Ising model on the NbO net, with J₁, J₂ and Y

The infinite NbO net consists of the integer points (x, y, z) with one or two odd coordinates, with metric R² = x² + y² + z². Each site has a spin σ = ±1, and H = Σ J σᵢσⱼ + Σ Y σᵢσⱼσₖσₗ, counting each pair once, with couplings labelled by symmetry class. Y acts on every image of the tetrahedron (1,0,0), (0,1,0), (1,1,0), (1,0,1) (8 per site).

class | R² | example | pairs per site
1 | 1 | (1,0,0) to (1,1,0) | 2
2 | 2 | (1,0,0) to (0,1,0) | 4

Bound the ground-state energy per site, E₀, for (J₁, J₂, Y) = (−5, 1, 1), (3, −1, 1), (−3, 2, −1) and (2, 1, −1).

With spatial averages C = ⟨σᵢσⱼ⟩ and U = ⟨σᵢσⱼσₖσₗ⟩, the energy per site is E = 2J₁C₁ + 4J₂C₂ + 8YU. An inequality that holds in every state of a small cluster can be averaged over all the cluster's symmetry images. That makes it a linear constraint on these moments in any configuration, periodic or not. Below, a, b, c, … are the values on a cluster's sites, in order, and brackets give the classes of their pairs. Each step adds a constraint that the last optimum violates, and minimizes E again. The steps were picked from a wider search, with the final certificate known.

For (−5, 1, 1), E = −10C₁ + 4C₂ + 8U. Term by term, E ≥ −22 at the moments (C₁, C₂, U) = (1, −1, −1).
On the right triangle a (1,0,0), b (0,1,0), c (1,1,0) [ac, bc in class 1; ab in 2], ⟨(a+b−c)²⟩ = 3 − 4C₁ + 2C₂ ≥ 1, as the sum is odd, so L₁ = 1 − 2C₁ + C₂ ≥ 0. It was −2 at the last optimum; now linear programming gives E ≥ −14 at (1, 1, −1).
On the tetrahedron a (1,0,0), b (0,1,0), c (1,1,0), d (1,0,1), add these lines, whose means follow the arrows:
  −(ad + bc) → −2C₁
  abcd → U
Over 2⁴ states the least sum is −1, so L₂ = 1 − 2C₁ + U ≥ 0. It was −2; now E ≥ −12 at (0, −1, −1).
On the sites of L₂, add:
  ab + cd → 2C₂
  abcd → U
Over 2⁴ states the least sum is −1, so L₃ = 1 + 2C₂ + U ≥ 0. It was −2; now E ≥ −8 at (0, 0, −1).
On a (1,0,0), b (0,1,0), c (1,1,0), d (0,0,1), e (1,0,1), add:
  bd → C₂
  abce + acde → 2U
Over 2⁵ states the least sum is −1, so L₄ = 1 + C₂ + 2U ≥ 0. It was −1; now E ≥ −22/3 at (1/3, −1/3, −1/3).
The certificate is E + 22/3 = 5L₂ + (5/3)L₃ + (2/3)L₄, in which no term is negative. From above, a search of periodic cells suggests σ = −1 only where y ≡ 0 mod 2 (6-site cell). Per cell 4 of 12 and 16 of 24 pairs are antiparallel, which matches the optimum, so E₀ = −22/3.
Relative to the ordering energy (a uniformly random configuration’s energy minus this one’s), 22/3, the gap went 200%, 91%, 64%, 9.1%, 0, and dropping one constraint reopens it to 91% (L₂) or 9.1% (L₄). Dropping just L₃ costs nothing. As U = −1/3 − (1/3)L₃ + (2/3)L₄, any configuration within ε of E₀ has −1/3 − (1/5)ε ≤ U ≤ −1/3 + ε.

For (3, −1, 1), E = 6C₁ − 4C₂ + 8U. With L₁ to L₄, E ≥ −18 at (−1, 1, −1).
On the sites of L₂, add:
  ad + bc → 2C₁
  abcd → U
Over 2⁴ states the least sum is −1, so L₅ = 1 + 2C₁ + U ≥ 0. It was −2; now E ≥ −12 at (0, 1, −1).
On the sites of L₂, add:
  −(ab + cd) → −2C₂
  abcd → U
Over 2⁴ states the least sum is −1, so L₆ = 1 − 2C₂ + U ≥ 0. It was −2; now E ≥ −34/5 at (−1/5, 1/5, −3/5).
On the octahedron a (1,0,0), b (0,1,0), c (1,1,0), d (0,0,1), e (1,0,1), f (0,1,1), add:
  abce + abcf + acde + adef + bcdf + bdef → 6U
Over 2⁶ states the least sum is −2, so L₇ = 1 + 3U ≥ 0. It was −4/5; now E ≥ −6 at (−1/3, 1/3, −1/3).
The certificate is E + 6 = 3L₅ + 2L₆ + L₇. Take σ = −1 only at (1,0,0), (0,0,1), with periods (2,0,0), (0,2,0), (0,0,2) (6-site cell). Per cell 8 of 12 and 8 of 24 pairs are antiparallel, which matches the optimum, so E₀ = −6.
Relative to the ordering energy, 6, the gap went 200%, 100%, 13%, 0, and dropping one constraint reopens it to 67% (L₅), 44% (L₆) or 13% (L₇). For general couplings the multipliers are J₁ on L₅, −2J₂ on L₆ and (2J₂ + 8Y − J₁)/3 on L₇. Varying J₂ alone, the proof holds for −5/2 ≤ J₂ ≤ 0. Below −5/2 the structure is beaten by σ = −1 only where x + y + z ≡ 0 mod 2 (6-site cell), with moments (−1, 1, 1). Above 0 it is beaten by σ = +1 only where y + z ≡ 0 mod 2 (3-site cell), with moments (−1/3, −1/3, −1/3).

For (−3, 2, −1), E = −6C₁ + 8C₂ − 8U. With L₁ to L₇, E ≥ −16 at (0, −1, 1).
On (1,0,0), (0,1,0), (0,0,1) [all pairs in class 2], (a+b+c)² ≥ 1 gives L₈ = 1 + 3C₂ ≥ 0. It was −2; now E ≥ −38/3 at (1/3, −1/3, 1).
On the sites of L₄, add:
  bd → C₂
  −(abce + acde) → −2U
Over 2⁵ states the least sum is −1, so L₉ = 1 + C₂ − 2U ≥ 0. It was −4/3; now E ≥ −22/3 at (1/3, −1/3, 1/3).
The certificate is E + 22/3 = 3L₁ + (1/3)L₈ + 4L₉. Take σ = +1 only at (0,1,0), (0,1,1), with periods (2,0,0), (0,2,0), (0,0,2) (6-site cell). Per cell 4 of 12 and 16 of 24 pairs are antiparallel, which matches the optimum, so E₀ = −22/3.
Relative to the ordering energy, 22/3, the gap went 118%, 73%, 0, and dropping one constraint reopens it to 27% (L₁), 3.6% (L₈) or 73% (L₉). The simpler choice of σ = +1 everywhere has moments (1, 1, 1), so the certificate's nonzero term is L₈ = 4, and it lies (1/3)·4 = 4/3 above the lower bound.

For (2, 1, −1), E = 4C₁ + 4C₂ − 8U. With L₁ to L₉, E ≥ −8 at (−1, 1, 1).
The certificate is E + 8 = 4L₉ + 4(1 + C₁). Take σ = −1 only where x + y + z ≡ 0 mod 2 (6-site cell). Per cell 12 of 12 and 0 of 24 pairs are antiparallel, which matches the optimum, so E₀ = −8.
Relative to the ordering energy, 8, dropping one constraint reopens the gap to 67% (L₉). For general couplings the multipliers are 8J₂ + 8Y on L₅, 4J₂ on L₉ and 2J₁ − 16J₂ − 16Y on (1 + C₁). Varying J₂ alone, the proof holds for 1 ≤ J₂ ≤ 5/4.

The searches whose results were kept took 0.2 s, with candidate clusters and inequalities already listed.